Bounds on the addition energy of a 12-site piece of the triangular lattice in the Hubbard model

The sites, with one orbital each, lie on a triangular grid:

   1               2
 3   4   5   6   7   8
       9  10  11
        12

The 19 nearest-neighbour bonds are 3–4–5–6–7–8, 9–10–11, 1–3, 1–4, 2–7, 2–8, 4–9, 5–9, 5–10, 6–10, 6–11, 7–11, 9–12 and 10–12. The Hamiltonian is H = −t Σ hᵢⱼ + U Σ nᵢ↑nᵢ↓, where hᵢⱼ = Σσ (c†ᵢσ cⱼσ + h.c.) hops along a bond. Here t = −1 and U = 4, so energies are in units of |t|.

E(N) is the lowest energy of this finite lattice model with N electrons and any spin. We bound Δ = E(7) + E(5) − 2E(6).

Bounds are rounded outwards (lower ones down, upper ones up). Differences and percentages come from the printed numbers.

The one-electron levels are −2.0775, −1.8797, −1.6341, −1 (three times), −0.6967, 0.3093, 1, 1.8495, 2.4752 and 3.6540, so six free electrons close a shell below a gap of 0.6341.

energy | N = 5 | N = 6 | N = 7 | second difference
free electrons | −9.5485 | −11.1826 | −12.1826 | 0.6341
least interaction energy | 0 | 0 | 0 | 0
best determinant found (upper bounds) | −7.742 | −8.727 | −9.450 | 0.262
Lanczos vector (upper bounds) | −8.021 | −8.996 | −9.934 | 0.037

The Lanczos vectors have spins 1/2, 1 and 1/2. To prove Δ > 0, lower bounds on E(5) and E(7) must add up to more than 2×(−8.996) = −17.992. For each N we minimize ⟨H⟩ over moments for which ⟨A†B⟩ is a positive semidefinite matrix and ⟨A†(Σnᵢ − N)⟩ = 0, averaging over the four permutations of the sites that preserve H, and verify the dual solution in interval arithmetic. For N = 5 and 7 every multiplet has a member with total Sᶻ = ½, so that is fixed too. Rung 0 draws A and B from 1, cᵢσ, nᵢ, nᵢ↑nᵢ↓, cᵢ↑cᵢ↓ and the spins Sᵢ, and each later rung adds a family, all together with adjoints, spin-rotated images and i ↔ j.

rung | added | most moments | seconds | E(5) ≥ | E(6) ≥ | E(7) ≥ | Δ ≥ | Δ ≤
0 | – | 635 | 0.5 | −9.549 | −11.183 | −12.183 | −3.740 | 4.411
1 | nᵢ↓cᵢ↑ on the 12 sites | 913 | 1.1 | −8.829 | −9.899 | −10.872 | −1.709 | 1.843
2 | Sᶻᵢcⱼ↑ + S⁻ᵢcⱼ↓ on the 19 bonds | 2901 | 20 | −8.384 | −9.385 | −10.325 | −0.717 | 0.815

No rung decides the sign of Δ, which the trial states put at 0.037. The last brackets on the three energies are 0.363, 0.389 and 0.391 wide, which makes that on Δ 1.532 wide, or 4141% of the trial states' |Δ|.

Rung 2 gives these bounds when it is told less about the sector.

rung 2 with | E(5) ≥ | E(6) ≥ | E(7) ≥ | Δ ≥ | Δ ≤
no condition on Sᶻ | −8.397 | −9.385 | −10.328 | −0.733 | 0.815
only ⟨Σnᵢ⟩ = N | −8.397 | −9.386 | −10.329 | −0.734 | 0.817

These are some of the last rung's uncertified moments, with the symmetry-averaged trial states' in brackets.

moment | N = 5 | N = 6 | N = 7
⟨n₁⟩ | 0.274 (0.103) | 0.515 (0.589) | 0.602 (0.591)
⟨n₂⟩ | 0.124 (0.116) | 0.343 (0.115) | 0.592 (0.594)
⟨n₄⟩ | 0.580 (0.599) | 0.586 (0.583) | 0.619 (0.587)
⟨n₅⟩ | 0.552 (0.623) | 0.563 (0.627) | 0.595 (0.630)
⟨n₆⟩ | 0.540 (0.627) | 0.554 (0.635) | 0.614 (0.638)
⟨n₇⟩ | 0.586 (0.642) | 0.593 (0.639) | 0.612 (0.626)
⟨n₉⟩ | 0.559 (0.559) | 0.565 (0.561) | 0.604 (0.567)
Σ⟨nᵢ↑nᵢ↓⟩ | 0.079 (0.179) | 0.087 (0.178) | 0.119 (0.175)

Around other electron numbers, rung 2 gives:

N | E(N) ≥ | E(N) ≤ | Δ ≥ | trial Δ | Δ ≤
2 | −4.023 | −3.957 | – | – | –
3 | −5.776 | −5.591 | −0.142 | 0.215 | 0.585
4 | −7.301 | −7.010 | −0.140 | 0.408 | 0.990
5 | −8.384 | −8.021 | −0.644 | 0.036 | 0.762
6 | −9.385 | −8.996 | −0.717 | 0.037 | 0.815
7 | −10.325 | −9.934 | −0.455 | 0.429 | 1.211
8 | −10.938 | −10.443 | −0.514 | 0.480 | 1.470
9 | −11.075 | −10.472 | −0.782 | 0.453 | 1.659
10 | −10.788 | −10.048 | – | – | –